Temple's inequality by Wick ordering in two dimensions

(a) A particle in two dimensions has H = −∇² + V with V = x⁴/2 + x²y²/2 + y⁴/4 + x² + 4y² (ħ²/2m = 1). E₀ is its lowest energy. Enclose E₀ from the mean and variance of H in a Gaussian.
(b) As in (a), with V = x⁴/2 + x²y²/2 + y⁴/2 + x² + 4y².
(c) As in (a), with V = x⁴/2 + x²y²/2 + y⁴ + x² + 4y².

Bounds are rounded outwards (lower ones down, upper ones up), and energy variances are rounded up. Gaps and percentages come from the rounded numbers as printed.

(a) The ground state is unchanged by every reversal of coordinates that keeps V; let E₁ be the next such level. With V₀ = 9x²/4 + 4y²,
  V − V₀ = (1/2)(x² + y²/2 − 5/4)² + (1/8)(y² − 3/2)² + y² − 17/16
V₀'s first such excited state is the one that grows as x² times its Gaussian, at 3/2 + 2 + 3 + 3 = 19/2, so E₁ ≥ 19/2 − 17/16 > 42/5 = ρ. If E₁ ≥ ρ, then (H − E₀)(H − ρ) ≥ 0, so a state of mean energy η < ρ and variance σ² gives Temple's bounds η − σ²/(ρ − η) ≤ E₀ ≤ η.

If a Gaussian φ² gives x the variance α, the Wick powers :x²: = x² − α, :x³: = x³ − 3αx and :x⁴: = x⁴ − 6αx² + 3α² are orthogonal, with ⟨(:xⁿ:)²⟩ = n!αⁿ. Mixed powers are their products. In them, the constant term of Hφ/φ is η and the rest gives σ².

Take φ = e^(−3x²/4 − y²), with variances (1/3, 1/4). Then
  Hφ/φ = x⁴/2 + x²y²/2 + y⁴/4 − 5x²/4 + 7/2
    = (1/2):x⁴: + (1/2):x²y²: + (1/4):y⁴: − (1/8):x²: + (13/24):y²: + 641/192
  σ² = (1/2)²(8/27) + (1/2)²(1/36) + (1/4)²(3/32) + (1/8)²(2/9) + (13/24)²(1/8) ≤ 0.128
with 58% of that from :x⁴:. So η = 641/192 and E₀ ≥ 641/192 − 0.128/(42/5 − 641/192) > 3.3132.

Take φ = e^(−3x²/4 − 13y²/12), with variances (1/3, 3/13). Then
  Hφ/φ = x⁴/2 + x²y²/2 + y⁴/4 − 5x²/4 − 25y²/36 + 11/3
    = (1/2):x⁴: + (1/2):x²y²: + (1/4):y⁴: − (7/52):x²: − (85/468):y²: + 6763/2028
  σ² = (1/2)²(8/27) + (1/2)²(4/169) + (1/4)²(1944/28561) + (7/52)²(2/9) + (85/468)²(18/169) ≤ 0.0918
with 81% of that from :x⁴:. So η = 6763/2028 and E₀ ≥ 6763/2028 − 0.0918/(42/5 − 6763/2028) > 3.3166.

So 3.3166 ≤ E₀ ≤ 3.3349, a gap of 0.55% of the zero-point energy. Numerically (uncertified) E₀ ≈ 3.32766. On the same scale the lower bounds 3.3132 and 3.3166 miss it by 0.43% and 0.33%, and the upper bounds 3.3386 and 3.3349 by 0.33% and 0.22%.

(b) With V₀ = 9x²/4 + 4y²,
  V − V₀ = (1/2)(x² + y²/2 − 5/4)² + (3/8)(y² + 5/6)² − 25/24
V₀'s first such excited state is the one that grows as x² times its Gaussian, at 3/2 + 2 + 3 + 3 = 19/2, so E₁ ≥ 19/2 − 25/24 > 42/5 = ρ.

Take φ = e^(−3x²/4 − y²), with variances (1/3, 1/4). Then
  Hφ/φ = x⁴/2 + x²y²/2 + y⁴/2 − 5x²/4 + 7/2
    = (1/2):x⁴: + (1/2):x²y²: + (1/2):y⁴: − (1/8):x²: + (11/12):y²: + 325/96
  σ² = (1/2)²(8/27) + (1/2)²(1/36) + (1/2)²(3/32) + (1/8)²(2/9) + (11/12)²(1/8) ≤ 0.213
with 49% of that from :y²:. So η = 325/96 and E₀ ≥ 325/96 − 0.213/(42/5 − 325/96) > 3.3429.

Take φ = e^(−3x²/4 − 9y²/8), with variances (1/3, 2/9). Then
  Hφ/φ = x⁴/2 + x²y²/2 + y⁴/2 − 5x²/4 − 17y²/16 + 15/4
    = (1/2):x⁴: + (1/2):x²y²: + (1/2):y⁴: − (5/36):x²: − (11/48):y²: + 27/8
  σ² = (1/2)²(8/27) + (1/2)²(16/729) + (1/2)²(128/2187) + (5/36)²(2/9) + (11/48)²(8/81) ≤ 0.104
with 71% of that from :x⁴:. So η = 27/8 and E₀ ≥ 27/8 − 0.104/(42/5 − 27/8) > 3.3543.

So 3.3543 ≤ E₀ ≤ 3.3750, a gap of 0.61% of the zero-point energy. Numerically (uncertified) E₀ ≈ 3.36710. On the same scale the lower bounds 3.3429 and 3.3543 miss it by 0.72% and 0.38%, and the upper bounds 3.3855 and 3.3750 by 0.55% and 0.23%.

(c) With V₀ = 9x²/4 + 4y²,
  V − V₀ = (1/2)(x² + y²/2 − 5/4)² + (7/8)(y² + 5/14)² − 25/28
V₀'s first such excited state is the one that grows as x² times its Gaussian, at 3/2 + 2 + 3 + 3 = 19/2, so E₁ ≥ 19/2 − 25/28 > 43/5 = ρ.

Take φ = e^(−3x²/4 − 5y²/4), with variances (1/3, 1/5). Then
  Hφ/φ = x⁴/2 + x²y²/2 + y⁴ − 5x²/4 − 9y²/4 + 4
    = (1/2):x⁴: + (1/2):x²y²: + :y⁴: − (3/20):x²: − (53/60):y²: + 259/75
  σ² = (1/2)²(8/27) + (1/2)²(4/225) + (24/625) + (3/20)²(2/9) + (53/60)²(2/25) ≤ 0.185
with 40% of that from :x⁴:. So η = 259/75 and E₀ ≥ 259/75 − 0.185/(43/5 − 259/75) > 3.4173.

Take φ = e^(−3x²/4 − 7y²/6), with variances (1/3, 3/14). Then
  Hφ/φ = x⁴/2 + x²y²/2 + y⁴ − 5x²/4 − 13y²/9 + 23/6
    = (1/2):x⁴: + (1/2):x²y²: + :y⁴: − (1/7):x²: + (1/126):y²: + 2027/588
  σ² = (1/2)²(8/27) + (1/2)²(1/49) + (243/4802) + (1/7)²(2/9) + (1/126)²(9/98) ≤ 0.135
with 55% of that from :x⁴:. So η = 2027/588 and E₀ ≥ 2027/588 − 0.135/(43/5 − 2027/588) > 3.4210.

So 3.4210 ≤ E₀ ≤ 3.4473, a gap of 0.76% of the zero-point energy. Numerically (uncertified) E₀ ≈ 3.43837. On the same scale the lower bounds 3.4173 and 3.4210 miss it by 0.61% and 0.51%, and the upper bounds 3.4534 and 3.4473 by 0.44% and 0.26%.